16 electrons in a two-dimensional parabolic dot

N = 16 electrons have H = Σ½(pᵢ² + rᵢ²) + ΣV(rᵢⱼ) on ℝ², in oscillator units, with V = 4/r for each of 120 pair distances r. The ratio of the oscillator length to the effective Bohr radius is thus 4. E is the ground-state energy.

Bounds are rounded outwards (lower ones down, upper ones up). Gaps come from the printed numbers.

Filling shells gives 2 × 1 + 4 × 2 + 6 × 3 + 4 × 4 = 44 for V = 0, of which 43 is internal. Keeping fractions x of the internal kinetic energy and y of the trap leaves 43√(xy).

Tangent: convexity in r² gives 1/r ≥ 3/(2 × 4.15) − r²/(2 × 4.15³). Over 120 pairs that uses 16 × 4/4.15³ = 0.89544 of the trap, so E ≥ 1 + 43√0.10456 + 720/4.15, at least 188.39.

Pairs: give them 0.8 of the kinetic energy and 0.98 of the trap, as 1.6p²/16 + 0.98r²/32 + 4/r each. Its levels are certified to be at least 1.5854 if even and 1.5917 if odd, and the Young diagram [2⁸] allows the most even pairs, (120 − 48)/2 = 36. So E ≥ 1 + 43√(0.2 × 0.02) + 36 × 1.5854 + 84 × 1.5917 ≥ 194.49. Giving them everything, as Hall and Post do, yields 194.60, which is better.

Onsager: centre a countercharge 16 on the centre of mass, ρ = 0, with surface density ∝ √(5.5² − ρ²). In the plane its potential is at least 12π(1 − ρ²/60.5)/5.5, and its self-energy is 76.8π/5.5. Spreading each electron on a sphere of radius 5.5/√48 costs at most √48/5.5. As field energy is positive, ΣV + 0.90636 × ½Σρᵢ² ≥ 4 × (65.802 − 20.155) up to rounding, so E ≥ 1 + 43√0.09364 + 182.588, at least 196.74.

From above, average the C(8, 4) determinants of least quanta at internal frequency Ω. By relative quanta q, with 1/r in units of √(πΩ/2):
q | pairs | ⟨1/r⟩ | product
0 | 479/32 | 1 | 14.969
1 | 5469/112 | 1/2 | 24.415
2 | 3159/224 | 1/2 | 7.051
3 | 1635/56 | 3/8 | 10.949
4 | 1255/224 | 3/8 | 2.101
5 | 765/112 | 5/16 | 2.134
6 | 15/32 | 5/16 | 0.146
The sum is 61.765, so the energy is 1 + 21.5(Ω + 1/Ω) + 309.644√Ω, and Ω = 0.26 gives E ≤ 247.18.

Relative to the shift 247.18 − 44, the gaps are 29% for the tangent, 26% for pairs and 25% for Onsager, so 196.74 ≤ E ≤ 247.18.

For other N:
N | free | tangent point | tangent bound | radius | Onsager | Ω | upper
8 | 16 | 3.35 | 56.93 | 4.5 | 52.81 | 0.3 | 73.93
15 | 40 | 4.1 | 168.68 | 5.4 | 174.55 | 0.26 | 221.13
17 | 48 | 4.25 | 208.88 | 5.6 | 220.02 | 0.25 | 274.31
32 | 122 | 5.2 | 609.54 | 6.85 | 693.30 | 0.22 | 810.16